Barta's bound for the XY model on a 14-site fragment of the face-centred cubic lattice

For 14 spins 1/2, H = Σ (−SᵢˣSⱼˣ − SᵢʸSⱼʸ) over 30 bonds: the path 1–2–…–7, the path 8–9–…–14, 1–3, 1–4, 2–4, 4–6, 4–7, 5–7, 5–8, 5–9, 6–8, 6–10, 7–9, 7–10, 8–10, 8–11, 9–11, 11–13, 11–14, 12–14. Bound the lowest energy E with total Sᶻ = 0, and the step from E to the lowest energy with Sᶻ = 1.

Bounds are rounded outwards (lower ones down, upper ones up) unless marked “about”, and the stars' minima are rounded down. Errors and the step's range come from the printed bounds.

Every exchange element is −1/2, though the graph has odd loops, so E ≥ min Hψ/ψ for any ψ > 0 on the 3432 configurations with 7 spins down. If a counts antiparallel bonds, ψ = 1 has Hψ/ψ = −0.5a. As a is at most 20 and averages 30×2×7×7/(14×13) = 210/13, −10 ≤ E ≤ −8.076.

Take ψ = tᵃ with t = 1.09. Exchanging an antiparallel bond's spins adds −½t^(the change in a) to the diagonal energy. The worst configuration at each a:
a | configurations | down spins of the worst | Hψ/ψ
20 | 126 | {1,2,5,7,8,11,12} | −½(7 + 6t⁻¹ + 4t⁻² + 2t⁻³ + t⁻⁴) ≥ −9.063
19 | 324 | {1,4,5,7,8,11,12} | −½(2t + 8 + 4t⁻¹ + 4t⁻² + t⁻³) ≥ −8.995
18 | 590 | {1,2,5,6,8,11,12} | −½(4t² + 6 + 8t⁻¹) ≥ −9.046
17 | 756 | {1,4,5,6,8,11,12} | −½(6t² + 3t + 4 + 4t⁻¹) ≥ −9.035
16 | 522 | {1,2,5,8,9,11,12} | −½(2t⁴ + 4t² + 6t + 4) ≥ −9.058
15 | 360 | {1,2,4,8,9,10,11} | −½(3t³ + 6t² + 2 + 3t⁻¹ + t⁻³) ≥ −8.270
14 | 330 | {1,2,8…12} | −½(6t⁴ + 4t³ + 4) ≥ −8.825
13 | 120 | {1,2,3,5,8,9,10} | −½(2t³ + 2t² + 4t + 4 + t⁻¹) ≥ −7.122
12 | 178 | {1,2,3,8,9,10,11} | −½(6t⁴ + 6t³) ≥ −8.120
11 | 12 | {4…9,11} | −½(3t³ + 3t + 4 + t⁻⁵) ≥ −5.903
10 | 90 | {1,4…9} | −½(2t⁵ + 2t³ + 2t² + 4) ≥ −6.022
9 | 12 | {1,5…10} | −½(3t⁵ + 3t³ + 2 + t⁻³) ≥ −5.637
8 | 6 | {1…6,8} | −½(2t⁵ + 2t⁴ + 4t²) ≥ −5.327
6 | 6 | {4…10} | −½(3t⁵ + 3t³) ≥ −4.251
So E ≥ −9.063. Raising t worsens the row a = 16, and lowering it a = 20. Numerically, those values of a hold 11% and 12% of the true state's weight.

For comparison, a star of d bonds with Sᶻ = m has its lowest level at −Δ/4 − ½√((d+1)²/4 + (Δ² − 1)m²) if |m| ≤ (d − 1)/2, where Δ = 0 is the zz coupling. Its polarized states, at Δd/4, lie higher. H is half the sum of the stars of 3, 5 and 6 bonds around every site, with the minima −4/4, −6/4 and −½√(3.5² − 1×0.5²), so E ≥ ½(−6×1 − 6×1.5 − 2×1.733) = −9.233.

The eigenvector certifies −8.63325 ≤ E ≤ −8.63324. Barta's and Rayleigh's bounds, each optimized, with parameters counted after symmetry and errors relative to that upper end:
  tᵃ (1 parameter): −9.061 (5.0%) and −8.469 (1.9%)
  a factor per bond (5 parameters): −8.817 (2.1%) and −8.618 (0.18%)
  + pairs at distance 2 (8 parameters): −8.731 (1.1%) and −8.63264 (0.0069%)
  + all pairs (9 parameters): −8.702 (0.80%) and −8.63291 (0.0038%)
Rayleigh's best t is about 1.177, and at its unrounded value Barta's bound is about −11.0.

With 6 spins down, such functions give [−8.522, −8.45331]. So by them alone the step lies between −8.522 + 8.63291 = 0.11091 and −8.45331 + 8.702 = 0.24869. That sector's eigenvector certifies [−8.45359, −8.45358], and the two eigenvectors narrow the difference to [0.17965, 0.17967].